Bounds on ground-state correlations in the Hubbard model on a chain with hexagons and six sites per cell at n = 1

Spin-½ electrons move on an infinite one-dimensional lattice with sites A, B, C, D, E and F in each cell. Each cell's bonds, with the far end's cell offset in brackets, are of three types:
  α: A–B, A–C, D–F, D–E(1)
  β: A–D
  γ: B–E, F–C(1)
Coordination numbers are 3 for A and D, and 2 for B, C, E and F.

  H = −Σ_bonds t T_ij + Σ_sites (U/2) q_i²,

with T_ij = Σ_σ (c†_iσ c_jσ + h.c.) and q_i = n_i − 1. Here t = 1 and U = 1. There is n = 1 electron per site, and e is the ground-state energy per site. What can be proved about ⟨q(A0)²⟩ and ⟨S(B0)·S(E0)⟩, with S_i the spin at i, and about other local means, in any ground state averaged over the translations and point symmetries of H? Sites are named by position, so B1 is site B of cell 1.

Bounds and proved ranges are rounded outwards (lower ends down, upper ends up). Percentages and ratios come from the printed numbers.

Averaging also over spin rotations and the particle–hole symmetry changes none of the means bounded here. The state's expectation values (moments) have the given density, and obey four more kinds of constraint. Minimizing and maximizing a mean over all symmetric moments that do so is a semidefinite program, whose dual certifies the range.

Positivity: ⟨O†O⟩ ≥ 0 for every O on one bond, and for all linear combinations of the following. Operators are taken from windows: those of radius 0 to 6, counted in bonds, around the site B0 hold 1, 3, 6, 10, 14, 17 and 19 sites. The largest supplies c_i; b_i. That of radius 2 supplies S_i; {n_i, n_i²}; c_i c_i; c†_i c_j; c_i c_j; q_i c_j; S_i c_j; c†_i c_j c_j; S_i S_j; S_i c_l. Here a pair i, j is a bond; l is two bonds from i; b_iσ = (2n_i,−σ − 1)c_iσ. Adjoints and all spin components are included. Positivity is also imposed for all O on the sites A0 B0 C0, A0 B0 E0 and A0 B0 D0. These involve 697 moments and give e ≥ −1.16877.

Energy: a ground state lies below every trial state. Uncorrelated sites, filled at random so as to minimize just the on-site terms, have energy 0. A Hartree–Fock state with no appreciable local spins and about equal densities on equivalent sites gives e ≤ −1.14825. Matrix-product states of bond dimension 16, 40 and 100 give e ≤ −1.13866, −1.16187 and −1.16400. So the moments' energy is held below −1.16400.

Stationarity: ⟨[H, O]⟩ = 0 for every number-conserving O. A search among O of low degree gave 46 independent equations with no new moments, raising the bound to −1.16844. Of four simple examples, the three most violated without stationarity follow. We write P_ij = c†_i↑ c†_i↓ c_j↓ c_j↑ + h.c., X_ij = Σ_σ (c†_iσ c_jσ + h.c.)(n_i,−σ − ½), Y_ij = Σ_σ (c†_iσ c_jσ + h.c.)(n_i,−σ − n_j,−σ)², S_ij = ½ c†_i σ c_j + h.c. (σ being the Pauli matrices) and R_kij = c†_k↑ c†_k↓ (c_i↓ c_j↑ + c_j↓ c_i↑) + h.c.
O = Σ_σ (n_i,−σ − ½) c†_iσ c_jσ − h.c., with i = A0, j = B0, gives after merging equivalent terms
  −1 + 2⟨q(A0)²⟩ − ⟨q(A0) q(B0)⟩ + 4⟨S(A0)·S(B0)⟩ + 2⟨P(A0,B0)⟩ + 0.5⟨Y(A0,B0)⟩ + ⟨X(A0,E0)⟩ − 0.5⟨q(A0) T(B0,C0)⟩ + 2⟨S(A0)·S(B0,C0)⟩ + ⟨R(A0,B0,C0)⟩ − 0.5⟨q(A0) T(B0,D0)⟩ + 2⟨S(A0)·S(B0,D0)⟩ + ⟨R(A0,B0,D0)⟩ = 0.
From the best trial state's unrounded means these terms are about −1.000, 0.891, 0.156, −0.662, 0.311, 0.416, 0.003, 0.168, −0.582, 0.337, 0.107, −0.360 and 0.215, which cancel to three decimals. Without stationarity, the moments found at the lowest and highest ⟨q(A0)²⟩ make it −0.34 and 0.30.
O = Σ_σ (n_i,−σ − ½) c†_iσ c_jσ − h.c., with i = D0, j = A0, gives after merging equivalent terms
  −1 + 2⟨q(A0)²⟩ − ⟨q(A0) q(D0)⟩ + 4⟨S(A0)·S(D0)⟩ + 2⟨P(A0,D0)⟩ + 0.5⟨Y(A0,D0)⟩ + 2⟨X(A0,F0)⟩ − ⟨q(D0) T(A0,F0)⟩ + 4⟨S(D0)·S(A0,F0)⟩ + 2⟨R(D0,A0,F0)⟩ = 0.
From the best trial state's unrounded means these terms are about −1.000, 0.891, 0.064, −0.246, 0.128, 0.217, 0.021, 0.215, −0.720 and 0.430, which cancel to three decimals. Without stationarity, the moments found at the lowest and highest ⟨q(A0)²⟩ make it −0.29 and 0.25.
O = Σ_σ (n_i,−σ − ½) c†_iσ c_jσ − h.c., with i = B0, j = A0, gives after merging equivalent terms
  −1 + 2⟨q(B0)²⟩ − ⟨q(A0) q(B0)⟩ + 4⟨S(A0)·S(B0)⟩ + 2⟨P(A0,B0)⟩ + 0.5⟨Y(A0,B0)⟩ + ⟨X(B0,C0)⟩ + ⟨X(B0,D0)⟩ − 0.5⟨q(B0) T(A0,E0)⟩ + 2⟨S(B0)·S(A0,E0)⟩ + ⟨R(B0,A0,E0)⟩ = 0.
From the best trial state's unrounded means these terms are about −1.00, 0.86, 0.16, −0.66, 0.31, 0.42, 0.01, 0.003, 0.19, −0.67 and 0.38, which cancel to two decimals. Without stationarity, the moments found at the lowest and highest ⟨q(A0)²⟩ make it −0.13 and 0.11.

Stability: the state is a ground state of H − μN for some chemical potential μ, so ⟨O†[H − μN, O]⟩ ≥ 0. This is imposed for linear combinations of one-site operators from the window of radius 2. Particle–hole symmetry allows μ = 0, so they may add or remove particles. For Hermitian O it is the sum rule ⟨[O, [H, O]]⟩ ≥ 0:
  O = q(A0) gives 2⟨T(A0,B0)⟩ + ⟨T(A0,D0)⟩ ≥ 0.

The table has the proved ranges as constraints are added, and then as some are weakened again.
constraints | ⟨q(A0)²⟩ | ⟨S(B0)·S(E0)⟩ | seconds
single bonds and energy | 0.0494 to 0.9081 | −0.7009 to 0.2086 | <0.1
positivity and energy | 0.3827 to 0.4892 | −0.2790 to −0.1787 | 2
+ stationarity | 0.4208 to 0.4650 | −0.2486 to −0.1998 | 2
+ stability | 0.4208 to 0.4650 | −0.2486 to −0.1998 | 2
all four, with the mean-field ceiling −1.14825 | 0.3978 to 0.4791 | −0.2756 to −0.1720 | 2
no energy ceiling | 0.3896 to 0.4791 | −0.2905 to −0.1700 | 2
no energy ceiling and no stability | 0.0000 to 1.0000 | −0.5085 to 0.2500 | 2
For ⟨q(A0)²⟩, stationarity narrows the range by 58%. With no ceiling it is 2.0 times as wide, and there stability cuts 91% of the range. For ⟨S(B0)·S(E0)⟩, stationarity narrows the range by 51%. With no ceiling it is 2.5 times as wide, and there stability cuts 84% of the range.

With all constraints, the proved ranges are these, beside uncertified values.
mean | bonds apart | proved range | best trial state | mean field
⟨q(A0)²⟩ | 0 | 0.4208 to 0.4650 | 0.4457 | 0.5000
⟨q(B0)²⟩ | 0 | 0.410 to 0.446 | 0.432 | 0.500
⟨T(A0,D0)⟩ | 1 | 0.711 to 0.871 | 0.753 | 0.763
⟨T(B0,E0)⟩ | 1 | 1.333 to 1.419 | 1.361 | 1.381
⟨T(A0,B0)⟩ | 1 | 1.141 to 1.222 | 1.204 | 1.216
⟨S(B0)·S(E0)⟩ | 1 | −0.2486 to −0.1998 | −0.2148 | −0.1789
⟨S(A0)·S(D0)⟩ | 1 | −0.127 to −0.024 | −0.061 | −0.055
⟨S(A0)·S(B0)⟩ | 1 | −0.183 to −0.140 | −0.165 | −0.139
⟨S(B0)·S(D0)⟩ | 2 | −0.034 to 0.042 | 0.003 | 0.000
⟨S(A0)·S(E0)⟩ | 2 | −0.009 to 0.036 | 0.013 | 0.000
⟨q(A0) q(D0)⟩ | 1 | −0.145 to 0.001 | −0.064 | −0.073
⟨q(A0) q(B0)⟩ | 1 | −0.180 to −0.118 | −0.156 | −0.185
⟨q(B0) q(E0)⟩ | 1 | −0.233 to −0.170 | −0.196 | −0.239
⟨q(B0) q(D0)⟩ | 2 | −0.118 to 0.107 | −0.003 | 0.000
⟨P(B0,E0)⟩ | 1 | 0.178 to 0.224 | 0.196 | 0.239
⟨P(A0,B0)⟩ | 1 | 0.127 to 0.172 | 0.156 | 0.185

The sign of the spin correlation is antiferromagnetic for ⟨S(B0)·S(E0)⟩, ⟨S(A0)·S(D0)⟩ and ⟨S(A0)·S(B0)⟩, and left open for ⟨S(B0)·S(D0)⟩ and ⟨S(A0)·S(E0)⟩. The ranges prove, for instance, ⟨T(B0,E0)⟩ > ⟨T(A0,D0)⟩, ⟨T(B0,E0)⟩ > ⟨T(A0,B0)⟩, ⟨T(A0,B0)⟩ > ⟨T(A0,D0)⟩ and ⟨S(A0)·S(D0)⟩ > ⟨S(B0)·S(E0)⟩. They exclude the mean-field value of 8 of these means. The energy itself is known to 0.38% of the 1.16400 gained over the uncorrelated sites: −1.16844 ≤ e ≤ −1.16400.